CH⁶⁺ at a bond length of 0.4: a moment bootstrap for the energy, and which identities to add

An electron moves around two fixed nuclei on the z axis: A, of charge 6, at z = −0.2, and B, of charge 1, at z = 0.2. Its distances are a from A and b from B. E is the ground-state energy. In atomic units, without the constant Coulomb energy between A and B,
  H = −∇²/2 + V, with V = −6/a − 1/b.
A large variational calculation gives E ≈ −20.4806 (computed), and the continuum starts at 0. The task is to prove a lower bound without a basis set.

The configurations are |a − b| ≤ 0.4 ≤ a + b. Let c = (a² + b² − 0.16)/(2ab), the cosine of the angle between the directions to A and B. The lowest state is unique and has no nodes, so it is a function of a and b. With Δ = ∇²,
  |∇a|² = 1, |∇b|² = 1, ∇a·∇b = c, Δa = 2/a, Δb = 2/b.

Let ψ be the lowest state, ⟨X⟩ the mean of X with weight |ψ|², and g = ∇ ln ψ. For any function f, ⟨f(H − E)⟩ = 0, which after integrating by parts reads
  ⟨f|g|²/2 + f(V − E) − Δf/4⟩ = 0.
For any vector field Y, integrating by parts gives
  ⟨Y·g + div Y/2⟩ = 0,
where div(h∇v) = ∇h·∇v + hΔv. Here Y and ∇f must stay bounded near the charges, have no jumps, and grow at most like a power, so that no boundary term is left. The bootstrap keeps a few of these identities, forgets that they come from a wave function, and allows any probability distribution of the configuration and of g that satisfies them. The bound is the lowest energy of any allowed distribution. An identity that this distribution already satisfies can't improve it alone. One that it violates may not either, if other distributions tie with it. To prove a bound, add the identities with multipliers, so that f and Y become sums. Completing the square in g gives
  ⟨f(V − E) − Δf/4 + div Y/2 − |Y|²/(2f)⟩ ≤ 0, provided that f ≥ 0.
So if the function in these brackets is nowhere negative with E₀ in place of E, then (E − E₀)⟨f⟩ ≥ 0, and E ≥ E₀. “Proved” means that this was verified rigorously for all configurations by Bernstein subdivision. Proved bounds are rounded down, and the gaps and their percentages come from the bounds and E as printed. Limits are for ε → 0⁺, and a vanishing probability can still add to a mean that is large there. The distributions are rounded, so they meet even the kept identities only to within about 3% of their terms.

Each round scans a list of 30 simple identities for single additions, taking each f with its matching Y. It also looks for groups, by adding all the identities up to some degree and, if they gain, dropping the least useful in turn. It sets aside additions that gain too little, are numerically doubtful, or would bring more than 6 new identities or 17 in all. Of the rest it keeps the one with the largest estimate of ln(old gap/new gap)/(n + 1), even if another has a better bound. Here n is the number of identities added, and the gap is to the computed E. Any other additions shown are picked afterwards, and only if their bounds are worse and don't nearly tie. The tests on the distributions also come afterwards, and play no part in the choice.

Start with (1), (2) and (3):
  (1) f = 1: ⟨|g|²⟩/2 − 6⟨1/a⟩ − ⟨1/b⟩ − E = 0.
  (2) Y = ∇a: ⟨∇a·g⟩ + ⟨1/a⟩ = 0.
  (3) Y = ∇b: ⟨∇b·g⟩ + ⟨1/b⟩ = 0.
With f = 1 and Y = 6∇a + ∇b, E ≥ −24.5 is proved, which leaves a gap of 4.0 to the computed E.
The allowed distribution with the lowest energy is about this one (computed), which no wave function has:
  probability 1 at a = 0.2, b = 0.6 (on the axis, on the side of A), with g = −6∇a − ∇b
  probability 5.3ε at a = 0.4 + ε, b = ε (at B), with g = −6∇a − ∇b
  probability 2ε at a = ε, b = 0.4 + ε (at A), with g = −6∇a − ∇b

Round 1. Some of the candidate identities, tested on this distribution with E = −24.5:
  (4) f = b: ⟨b|g|²⟩/2 − ⟨1/b⟩/2 − 1 − 6⟨b/a⟩ − E⟨b⟩ = 0.
    Here the left side is 14.7 − 3.5 − 1.0 − 22.8 + 14.7 ≈ 2.1.
  (5) Y = b∇a: ⟨b∇a·g⟩ + ⟨b/a⟩ + ⟨c⟩/2 = 0.
    Here the left side is −4.20 + 3.80 + 0.50 ≈ 0.10.
  (6) Y = b∇b: ⟨b∇b·g⟩ + 3/2 = 0.
    Here the left side is −4.20 + 1.50 ≈ −2.70.
  (7) Y = a∇a: ⟨a∇a·g⟩ + 3/2 = 0.
    Here the left side is −1.40 + 1.50 ≈ 0.10.
  (8) f = a: ⟨a|g|²⟩/2 − ⟨1/a⟩/2 − 6 − ⟨a/b⟩ − E⟨a⟩ = 0.
    Here the left side is 4.90 − 3.50 − 6.00 − 2.45 + 4.90 ≈ −2.15.
  (9) Y = a∇b: ⟨a∇b·g⟩ + ⟨a/b⟩ + ⟨c⟩/2 = 0.
    Here the left side is −1.40 + 2.45 + 0.50 ≈ 1.55.
  (10) f = b²: ⟨b²|g|²⟩/2 − 3/2 − 6⟨b²/a⟩ − ⟨b⟩ − E⟨b²⟩ = 0.
    Here the left side is 8.8 − 1.5 − 12.7 − 0.6 + 8.8 ≈ 2.8.
  (11) Y = b²∇a: ⟨b²∇a·g⟩ + ⟨b²/a⟩ + ⟨bc⟩ = 0.
    Here the left side is −2.52 + 2.12 + 0.60 ≈ 0.20.
  (12) Y = b²∇b: ⟨b²∇b·g⟩ + 2⟨b⟩ = 0.
    Here the left side is −2.52 + 1.20 ≈ −1.32.
Adding identities to those kept so far would give (computed):
  (4), (5), (6) and (7): E ≥ −20.9
  (7), (8) and (9): E ≥ −21.6
  (10), (11) and (12): E ≥ −22.1
Keep (4), (5), (6) and (7). Leaving one of them out would give, for example (computed):
  (4), (5) and (6) alone: E ≥ −21.5
  (4), (5) and (7) alone: E ≥ −21.2
With f = 1 + 2.82b and Y = (4.781 − 0.7a + 20b)∇a + (2.51 − 1.1b)∇b, E ≥ −20.88 is proved, which leaves a gap of 0.40.
The allowed distribution with the lowest energy is about this one (computed), which no wave function has:
  probability 0.905 at a = 0.148, b = 0.424 (on the side of A), with g = −5.99∇a − 0.93∇b
  probability 0.095 at a = 0.487, b = 0.087 (on the axis, on the side of B), with g = −4.96∇a − 1.94∇b
  probability 0.054ε at a = 1/ε, b = 1/ε + 0.4 (far away, on the axis, on the side of A), with g = −6.84∇a + 0.39∇b

Round 2. Some of the candidate identities, tested on this distribution with E = −20.88:
  (9) as above.
    Here the left side is −1.06 + 0.85 + 0.20 ≈ −0.01.
  (8) as above.
    Here the left side is 4.93 − 3.15 − 6.00 − 0.85 + 4.89 ≈ −0.18.
Adding identities to those kept so far would give (computed):
  (9): no gain (meaning under about 1% of what is left to gain)
  (8): E ≥ −20.76
Keep (8). With f = 1 − 0.9a + 1.44b and Y = (5.02 − 5.9a + 10b)∇a + (1.41 − 0.63b)∇b, E ≥ −20.78 is proved, which leaves a gap of 0.30.
The allowed distribution with the lowest energy is about this one (computed), which no wave function has:
  probability 0.86 at a = 0.153, b = 0.431 (on the side of A), with g = −5.68∇a − 0.77∇b
  probability 0.14 at a = 0.463, b = 0.123 (on the side of B), with g = −4.63∇a − 1.75∇b
  probability 0.054ε at a = 1/ε, b = 1/ε + 0.4 (far away, on the axis, on the side of A), with g = −7.59∇a + 1.2∇b

Round 3. Some of the candidate identities, tested on this distribution with E = −20.78:
  (9) as above.
    Here the left side is −1.02 + 0.83 + 0.20 ≈ 0.01.
  (10) as above.
    Here the left side tends to +∞.
  (12) as above.
    Here the left side tends to −∞.
  (11) as above.
    Here the left side tends to −∞.
  (13) f = ab: ⟨ab|g|²⟩/2 − ⟨a/b⟩/2 − ⟨b/a⟩/2 − ⟨a⟩ − 6⟨b⟩ − ⟨c⟩/2 − E⟨ab⟩ = 0.
    Here the left side tends to +∞.
  (14) Y = ab∇a: ⟨ab∇a·g⟩ + 3⟨b⟩/2 + ⟨ac⟩/2 = 0.
    Here the left side tends to −∞.
  (15) Y = ab∇b: ⟨ab∇b·g⟩ + 3⟨a⟩/2 + ⟨bc⟩/2 = 0.
    Here the left side tends to −∞.
Adding identities to those kept so far would give (computed):
  (9): no gain
  (10), (11) and (12): E ≥ −20.604
  (13), (14) and (15): E ≥ −20.692
Keep (10), (11) and (12). Leaving one of them out would give, for example (computed):
  (10) and (12) alone: E ≥ −20.614
  (10) and (11) alone: E ≥ −20.691
With f = 1 − 0.8a + 0.68b + 0.05b² and Y = (4.8882 − 5.06a + 6.5b − 1.3b²)∇a + (1.0245 − 1.28b + b²)∇b, E ≥ −20.608 is proved, which leaves a gap of 0.13.
The allowed distribution with the lowest energy is about this one (computed), which no wave function has:
  probability 0.659 at a = 0.259, b = 0.378 (on the side of A), with g = −5.53∇a − 0.65∇b
  probability 0.26 at a = 0.28, b = 0.68 (on the axis, on the side of A), with g = −5.78∇a − 0.49∇b
  probability 0.058 at a = 0.025, b = 0.375 (between A and B, on the side of A), with g = −5.65∇a − 0.55∇b
  probability 0.023 at a = 0.446, b = 0.046 (on the axis, on the side of B), with g = −4.34∇a − 1.43∇b

Round 4. Some of the candidate identities, tested on this distribution with E = −20.608:
  (16) f = b³: ⟨b³|g|²⟩/2 − 3⟨b⟩ − 6⟨b³/a⟩ − ⟨b²⟩ − E⟨b³⟩ = 0.
    Here the left side is 2.23 − 1.35 − 3.31 − 0.22 + 2.48 ≈ −0.17.
  (17) Y = b³∇a: ⟨b³∇a·g⟩ + ⟨b³/a⟩ + 3⟨b²c⟩/2 = 0.
    Here the left side is −0.731 + 0.552 + 0.204 ≈ 0.025.
  (18) Y = a²∇a: ⟨a²∇a·g⟩ + 2⟨a⟩ = 0.
    Here the left side is −0.406 + 0.510 ≈ 0.104.
  (19) Y = b³∇b: ⟨b³∇b·g⟩ + 5⟨b²⟩/2 = 0.
    Here the left side is −0.570 + 0.556 ≈ −0.014.
  (9) as above.
    Here the left side is −0.860 + 0.785 + 0.197 ≈ 0.122.
Adding identities to those kept so far would give (computed):
  (18): E ≥ −20.601
  (16), (17) and (19): E ≥ −20.546
  (9): E ≥ −20.600
Keep (16), (17) and (19). Leaving one of them out would give, for example (computed):
  (16) and (17) alone: E ≥ −20.562
  (16) and (19) alone: E ≥ −20.601
With f = 1 − 0.6a + 1.582b − 3.53b² + 2.871b³ and Y = (4.6545 − 3.85a + 14b − 27b² + 20b³)∇a + (1.689 − 6.14b + 7.7b² − 1.6b³)∇b, E ≥ −20.548 is proved, which leaves a gap of 0.067.
The allowed distribution with the lowest energy is about this one (computed), which no wave function has:
  probability 0.516 at a = 0.242, b = 0.574 (on the side of A), with g = −5.82∇a − 0.35∇b
  probability 0.18 at a = 0.448, b = 0.182 (on the side of B), with g = −5.12∇a − 0.89∇b
  probability 0.17 at a = 0.06, b = 0.34 (between A and B, on the side of A), with g = −5.68∇a − 0.36∇b
  probability 0.13 at a = 0.25, b = 0.41 (on the side of A), with g = −5.69∇a − 0.32∇b
  probability 0.004 at a = 1.3, b = 1.2 (on the side of B), with g = −6.08∇a − 1.3∇b
  probability 0.0022ε³ at a = 1/ε + 0.4, b = 1/ε (far away, on the axis, on the side of B), with g = −6.97∇a + 0.56∇b

Round 5. Some of the candidate identities, tested on this distribution with E = −20.548:
  (15) as above.
    Here the left side is −0.471 + 0.380 + 0.112 ≈ 0.021.
  (20) f = a³: ⟨a³|g|²⟩/2 − 3⟨a⟩ − ⟨a³/b⟩ − 6⟨a²⟩ − E⟨a³⟩ = 0.
    Here the left side is 0.704 − 0.760 − 0.114 − 0.491 + 0.751 ≈ 0.090.
  (21) Y = a³∇b: ⟨a³∇b·g⟩ + ⟨a³/b⟩ + 3⟨a²c⟩/2 = 0.
    Here the left side is −0.170 + 0.114 + 0.075 ≈ 0.019.
  (22) Y = a³∇a: ⟨a³∇a·g⟩ + 5⟨a²⟩/2 = 0.
    Here the left side is −0.224 + 0.205 ≈ −0.019.
  (23) Y = a²∇b: ⟨a²∇b·g⟩ + ⟨a²/b⟩ + ⟨ac⟩ = 0.
    Here the left side is −0.334 + 0.278 + 0.145 ≈ 0.089.
Adding identities to those kept so far would give (computed):
  (15): no gain
  (23): E ≥ −20.544
  (20), (21) and (22): E ≥ −20.511
Keep (20), (21) and (22). Leaving one of them out would give, for example (computed):
  (20) and (21) alone: E ≥ −20.540
  (20) and (22) alone: E ≥ −20.538
With f = 1 − 0.01a + 1.5337b − 3.228b² − 0.48a³ + 2.292b³ and Y = (4.856 − 0.4a + 14.2b − 26b² − 5a³ + 17b³)∇a + (1.7108 − 6.07b + 7.3b² + 1.6a³ − 2b³)∇b, E ≥ −20.512 is proved, which leaves a gap of 0.031.

With 17 identities, the gap is 0.78% of the first one, and 0.15% of the binding energy.